A nonomino in the magnetic field B = 2.5

■ ■ ■ · · ·
■ ■ ■ ■ ■ ■

These unit squares have the origin at the picture's lower left corner. Bound the lowest eigenvalue λ₁ of the continuum (−i∇ − A)², with curl A = B and hard walls.

Bounds, including that on |A|, are rounded outwards (lower ones down, upper ones up). Percentages come from the printed bounds.

The flux is 2.5×9/2π = 3.58 quanta. Take A = B(−0.9y + 0.9, 0.1x − 0.3).

hull corner | A/B | squared
(0, 0) | (0.9, −0.3) | 0.9
(6, 0) | (0.9, 0.3) | 0.9
(6, 1) | (0, 0.3) | 0.09
(3, 2) | (−0.9, 0) | 0.81
(0, 2) | (−0.9, −0.3) | 0.9

So |A| ≤ 0.949B, and by the triangle inequality no √λₙ moves faster than 0.949 per unit of B. If the bound so carried for level n exceeds Ritz value n − 1, Lehmann–Goerisch restores tight lower bounds below n. Each step thus spends at least one level. At B = 0, where Lehmann–Goerisch starts the chain from Liu's bound on a higher level, 3.4976 ≤ λ₁ ≤ 3.4978. Each row carries one bound to the next field, checks it against the Ritz value below it, and encloses λ₁ there.

at the old B | new B | carried bound | Ritz | λ₁
λ₂₀ ≥ 39.96 | 0.06 | (√39.96 − 0.05694)² ≥ 39.24 | λ₁₉ ≤ 38.39 | 3.497 to 3.499
λ₁₉ ≥ 38.05 | 0.08 | (√38.05 − 0.01898)² ≥ 37.81 | λ₁₈ ≤ 37.27 | 3.498 to 3.499
λ₁₈ ≥ 36.82 | 0.36 | (√36.82 − 0.26572)² ≥ 33.66 | λ₁₇ ≤ 33.08 | 3.509 to 3.510
λ₁₇ ≥ 32.83 | 0.44 | (√32.83 − 0.07592)² ≥ 31.96 | λ₁₆ ≤ 31.60 | 3.515 to 3.516
λ₁₆ ≥ 31.31 | 0.6 | (√31.31 − 0.15184)² ≥ 29.63 | λ₁₅ ≤ 29.26 | 3.530 to 3.531
λ₁₅ ≥ 28.97 | 0.78 | (√28.97 − 0.17082)² ≥ 27.16 | λ₁₄ ≤ 26.82 | 3.552 to 3.553
λ₁₃ ≥ 26.45 | 1.04 | (√26.45 − 0.24674)² ≥ 23.97 | λ₁₂ ≤ 23.72 | 3.594 to 3.595
λ₁₁ ≥ 23.32 | 1.28 | (√23.32 − 0.22776)² ≥ 21.17 | λ₁₀ ≤ 20.97 | 3.644 to 3.645
λ₁₀ ≥ 20.90 | 1.58 | (√20.90 − 0.2847)² ≥ 18.37 | λ₉ ≤ 18.29 | 3.720 to 3.721
λ₉ ≥ 18.22 | 1.82 | (√18.22 − 0.22776)² ≥ 16.32 | λ₈ ≤ 16.24 | 3.792 to 3.793
λ₈ ≥ 16.13 | 1.92 | (√16.13 − 0.0949)² ≥ 15.37 | λ₇ ≤ 15.18 | 3.825 to 3.826
λ₇ ≥ 15.15 | 2.18 | (√15.15 − 0.24674)² ≥ 13.29 | λ₆ ≤ 13.13 | 3.918 to 3.919
λ₆ ≥ 13.10 | 2.3 | (√13.10 − 0.11388)² ≥ 12.28 | λ₅ ≤ 12.23 | 3.964 to 3.966
λ₅ ≥ 12.19 | 2.46 | (√12.19 − 0.15184)² ≥ 11.15 | λ₄ ≤ 11.00 | 4.030 to 4.031
λ₄ ≥ 10.98 | 2.5 | (√10.98 − 0.03796)² ≥ 10.72 | λ₃ ≤ 9.636 | 4.04766 to 4.04777

After 15 steps with 701 quintic functions (4.4 s), 4.04766 ≤ λ₁ ≤ 4.04777, a width of 0.020% of the magnetic shift, which is about 4.04777 − 3.4976 = 0.55017. Also 6.354 ≤ λ₂ ≤ 6.356 and 9.629 ≤ λ₃ ≤ 9.636. The Landau bound λ₁ ≥ B reaches 62% of λ₁, and the diamagnetic bound, which is the field-free 3.4976, reaches 86%. Uncertified, the field-free state has the position covariance C ≈ [0.321, −0.009; −0.009, 0.131], so its shift B² det C/tr C ≈ 0.580 in the best linear gauge is 1.05 times the true one.